A static Holstein distortion of the Hubbard model on a chain with 8-rings and eight sites per cell at n = 3/4

Spin-½ electrons move on an infinite one-dimensional lattice with sites A, B, C, D, E, F, G and L in each cell. Each cell's bonds, with the far end's cell offset in brackets, are of three types:
  α: A–D, B–C, E–L, F–G
  β: A–E, C–G, E–A(1), G–C(1)
  γ: B–D, F–L
Coordination numbers are 3 for A, C, E and G, and 2 for B, D, F and L.

  H = −Σ_bonds t T_ij + Σ_sites U d_i,

with T_ij = Σ_σ (c†_iσ c_jσ + h.c.), n_i = n_i↑ + n_i↓ and d_i = n_i↑ n_i↓. Here t = 1 and U = 2. There are n = 3/4 electrons per site, or 6 per cell, and e is the ground-state energy per site. A static distortion adds u n_i to H on B and L, and subtracts it on D and F, at an elastic cost Ku² per site, with |u| ≤ 4. For which K does the minimum of Φ = e(u) + Ku² provably lie at u ≠ 0, and where?

Bounds on e, Φ and |u| are rounded outwards (lower ones down, upper ones up), and the limits on K down. Gaps come from the printed numbers.

Lower bounds come from Anderson's argument. In a symmetry-averaged state equivalent terms have equal means, so one cell of H − μ Σ n_i has the same mean as any cluster operator h with the same total coefficient for each type of term. That mean is at least the lowest level of h over all particle numbers, or the sum of these if several clusters share h. The equivalent sites are A ~ C ~ E ~ G and B ~ D ~ F ~ L. At u ≠ 0 only the symmetries that keep the distortion count, so some types split. The coefficients are optimized on the sites A0 B0 C0 D0 (I) and A0 E0 L0 A1 (II), and then on A0 C0 E0 F0 G0 L0 A1 C1, there with T_ij and S_i·S_j allowed on further pairs (S_i the spin at i), in 6 s a point. Sites are named by position, so B1 is site B of cell 1. Upper bounds are from matrix-product states of bond dimension up to 56. The gap between the two is given relative to the energy 1.062 that the undistorted trial state gains over uncorrelated sites, filled at random so as to minimize just the on-site terms. At u = 0 these have energy 0.

At u = 0, with sites numbered from 1 as listed, the coefficients on four sites, at μ = −0.02, round to
  h on I = −1.84(T_14 + T_23)/2 − 2 T_24 − 0.03(d_1 + d_3)/2 + 6.99(d_2 + d_4)/2 + 0.5(n_1 + n_3)/2 + 0.29(n_2 + n_4)/2.
  h on II = −2.16 T_23 − 4(T_12 + T_24)/2 + 1.15(d_1 + d_4)/2 + 6.88 d_2 + 1.01 d_3 − 0.21(n_1 + n_4)/2 − 0.21 n_2 − 0.21 n_3.
With 0, 1, 2, … electrons the lowest levels are about 0.00, −2.20, −3.471, −3.470, −3.470, −2.67, −1.75, 2.75, 8.54 on I; 0.00, −3.74, −6.353, −6.353, −6.332, −5.93, −5.36, −0.53, 7.78 on II. The proved minima give e ≥ [−3.4710 − 6.3533 − 0.02 × 6]/8 ≥ −1.244. A separate certificate, not shown, has less rounded coefficients, and its own minima over all particle numbers give −1.243.

At u = 2, the coefficients on four sites, at μ = 0.3, round to
  h on I = −2 T_14 − 1.12 T_23 − 2 T_24 + 0.77 d_1 + 3.57 d_2 − 0.02 d_3 + 4 d_4 + 3.42 n_2 − 4.6 n_4 + 0.02 n_1 + 0.33 n_3.
  h on II = −4(T_12 + T_24)/2 − 0.88 T_23 + 3.23(d_1 + d_4)/2 + 0.43 d_3 + 4.02 d_2 − 0.02 n_3 − 0.62(n_1 + n_4)/2 − 0.93 n_2.
The levels are about 0.00, −5.74, −9.044, −9.047, −9.047, −7.78, −6.03, −1.02, 6.66 on I; 0.00, −3.59, −6.163, −6.165, −6.09, −5.65, −4.67, −0.73, 4.54 on II. The proved minima give e ≥ [−9.0475 − 6.1649 + 0.3 × 6]/8 ≥ −1.677.

The table's other lower bounds, including all those on 8 sites, come from separate certificates that are not shown. Unless stated otherwise, what follows uses the better lower bound in each row.
u | lower bound, 4 sites | lower bound, 8 sites | upper bound | gap
0 | −1.243 | −1.157 | −1.062 | 8.9%
0.25 | −1.309 | −1.162 | – | –
0.5 | −1.337 | −1.177 | −1.082 | 8.9%
1 | −1.421 | −1.237 | −1.139 | 9.2%
1.5 | −1.536 | −1.334 | −1.230 | 9.8%
2 | −1.677 | −1.463 | −1.351 | 11%
2.5 | −1.835 | −1.618 | −1.513 | 9.9%
3 | −2.003 | −1.794 | −1.698 | 9.0%
4 | −2.361 | −2.193 | – | –

The lattice distorts if some trial state has Φ below the lower bound at u = 0:
  u = 0.5: −1.082 is too high
  u = 1: −1.139 is too high
  u = 1.5: (−1.157 + 1.230)/1.5² proves it for K < 0.032
  u = 2: (−1.157 + 1.351)/2² proves it for K < 0.048
  u = 2.5: (−1.157 + 1.513)/2.5² proves it for K < 0.056
  u = 3: (−1.157 + 1.698)/3² proves it for K < 0.060
So u ≠ 0 for every K < 0.060. The bound from four sites would reach K < 0.050. If the trial energy at u = 0 were exact, the limit would be 0.080.

A symmetry reverses u, and e is concave in u since H is linear in it. So between grid points e lies above the chords of the lower bounds. At K = 0.048 the best trial state has Φ ≤ −1.698 + 0.048 × 3² ≤ −1.266.
range of u | slope of the chord | Φ is at least | verdict
0 to 0.25 | −0.02 | −1.160 | excluded
0.25 to 0.5 | −0.06 | −1.165 | excluded
0.5 to 1 | −0.12 | −1.189 | excluded
1 to 1.5 | −0.194 | −1.226 | excluded
1.5 to 2 | −0.258 | −1.271 | possible
2 to 2.5 | −0.31 | −1.318 | possible
2.5 to 3 | −0.352 | −1.362 | possible
3 to 4 | −0.399 | −1.425 | possible
Solving for the crossings, and rounding outwards, leaves 1.92 ≤ |u| ≤ 4.

At K = 0.033, u = 3 gives Φ ≤ −1.401, which leaves 2.42 ≤ |u| ≤ 4. At K = 0.1, u = 0 gives Φ ≤ −1.062, which leaves |u| ≤ 2.02. At K = 0.3, u = 0 gives Φ ≤ −1.062, which leaves |u| ≤ 0.68.